How much charge puts ClH¹⁷⁺'s 2pπ level at −625/18?

An electron in ℝ³ has H = −½Δ − λ(17/r_A + 1/r_B) in atomic units, with A and B fixed 0.12 apart. 2pπ is the lowest level with axial angular momentum 1. We enclose the coupling λ at which its energy is −625/18.

Bounds are rounded outwards (lower ones down, upper ones up), and the denominator ⟨P·WP⟩ is rounded down. Gaps come from the printed bounds.

Put ξ = (r_A+r_B)/0.12, η = (r_B−r_A)/0.12 and ψ = (x+iy)e^(−0.5ξ)P(ξ,η), with AB along z. Times 2r_Ar_B, the equation becomes LP = λWP, with W = 2.16ξ + 1.92η ≥ 0.24 and
LP = −(ξ²−1)(P_ξξ − P_ξ) − 4ξ(P_ξ − 0.5P) − (1−η²)(P_ηη − 0.25P) + 4ηP_η.
L is symmetric for the weight [(ξ²−1)(1−η²)]e^(−ξ), under which ξ and η are independent, with ⟨ξ⟩ = 7/2, ⟨ξ²⟩ = 15, ⟨η²⟩ = 1/5, ⟨η⁴⟩ = 3/35, ⟨η⁶⟩ = 1/21, ⟨η⁸⟩ = 1/33 and ⟨η¹⁰⟩ = 3/143.

λ is the lowest eigenvalue of this problem, and Temple's bound needs a floor ρ under the second. The values of 1/λ are the eigenvalues of the attraction relative to −½Δ + 625/18. For one charge Z they are (3/25)Z times 1/2 (once), 1/3, 1/4, …, from hydrogen's levels at m = 1. By Weyl's inequality, the sum's second is at most A's second plus B's first. So 1/λ₂ ≤ (51/25)(1/3) + (3/25)(1/2), and ρ = 50/37 will do. Adding the two top ones already gives λ ≥ 25/27.

L acts as
L(1) = 0.25 + 2ξ − 0.25η²,
L(η) = 4.25η + 2ξη − 0.25η³,
L(η²) = −2 + 10.25η² + 2ξη² − 0.25η⁴,
L(η³) = −6η + 18.25η³ + 2ξη³ − 0.25η⁵,
so P = 47 + 21η + 5η² + η³ has LP = 1.75 + 94ξ + 83.25η + 42ξη + 39.5η² + 10ξη² + 13η³ + 2ξη³ − 1.25η⁴ − 0.25η⁵ and WP = 101.52ξ + 90.24η + 45.36ξη + 40.32η² + 10.8ξη² + 9.6η³ + 2.16ξη³ + 1.92η⁴.
Then ⟨P·LP⟩/⟨P·WP⟩ ≈ 17626.376/18930.208, the mean, is between 0.931124 and 0.931125, so λ ≤ 0.931125. The residual f = LP − 0.93WP is
1.75 − 0.4136ξ − 0.6732η − 0.1848ξη + 2.0024η² − 0.044ξη² + 4.072η³ − 0.0088ξη³ − 3.0356η⁴ − 0.25η⁵.
Averaged over η, f² is about 3.963 − 1.674ξ + 0.1856ξ², and its exact coefficients give ⟨f²⟩ ≤ 0.890. The variance is at most ⟨f²/W⟩/⟨P·WP⟩, and W ≥ 0.24 puts that under 0.890/(0.24×18930.208) ≤ 0.000196. Temple's bound, mean − variance/(ρ − mean), is λ ≥ 0.931124 − 0.000196/(50/37 − 0.931125) ≥ 0.93065.

Goerisch's device recovers what W ≥ 0.24 wastes: for any polynomial w, ⟨f²/W⟩ ≤ 2⟨fw⟩ − ⟨Ww²⟩ + ⟨(f−Ww)²⟩/0.24. From 3.71 at w = 0, the best w of degrees (0,1) in ξ and η gives 3.64 (λ ≥ 0.930666), (1,2) gives 1.64 (λ ≥ 0.930917), (1,4) gives 0.964 (λ ≥ 0.931002), (2,6) gives 0.448 (λ ≥ 0.931067) and (4,8) gives 0.222 (λ ≥ 0.931096).

At w = 0, dropping any term but the 47 from 47 + 21η + 5η² + η³ leaves only λ ≤ 0.952 without 21η, [0.865, 0.932] without 5η² and [0.9293, 0.9312] without η³.

Lehmann's method maximizes Temple's bound over all P of given degrees in ξ and η, still with ρ = 50/37. The small w has the same degrees as P, and the large w, which the gap refers to, one more in ξ and two more in η. Each row raises whichever degree turns out to help more.
degrees | λ ≥ (small w) | λ ≥ (large w) | λ ≤ | gap/λ | time
(0,0) | 0.033 | 0.853 | 0.953 | 11% | 5 ms
(0,1) | 0.8888 | 0.9269 | 0.9318 | 0.53% | 5 ms
(0,2) | 0.92979 | 0.93092 | 0.93114 | 0.024% | 7 ms
(1,2) | 0.930745 | 0.931030 | 0.931122 | 0.0099% | 20 ms
(1,3) | 0.931026 | 0.931084 | 0.931116 | 0.0034% | 30 ms
(2,3) | 0.931083 | 0.931103 | 0.931115 | 0.0013% | 60 ms
(3,3) | 0.9311004 | 0.9311095 | 0.9311140 | 0.00048% | 0.1 s
(4,3) | 0.9311062 | 0.9311119 | 0.9311140 | 0.00023% | 0.2 s
(5,3) | 0.9311083 | 0.9311128 | 0.9311140 | 0.00013% | 0.2 s

By scaling, charges 17 and 1 at the distance 0.12λ have the energy (−625/18)/λ². By the virial theorem, distance times energy falls as they part, so ClH¹⁷⁺ at 0.12 has 2pπ below (−625/18)/0.931114 ≤ −37.29.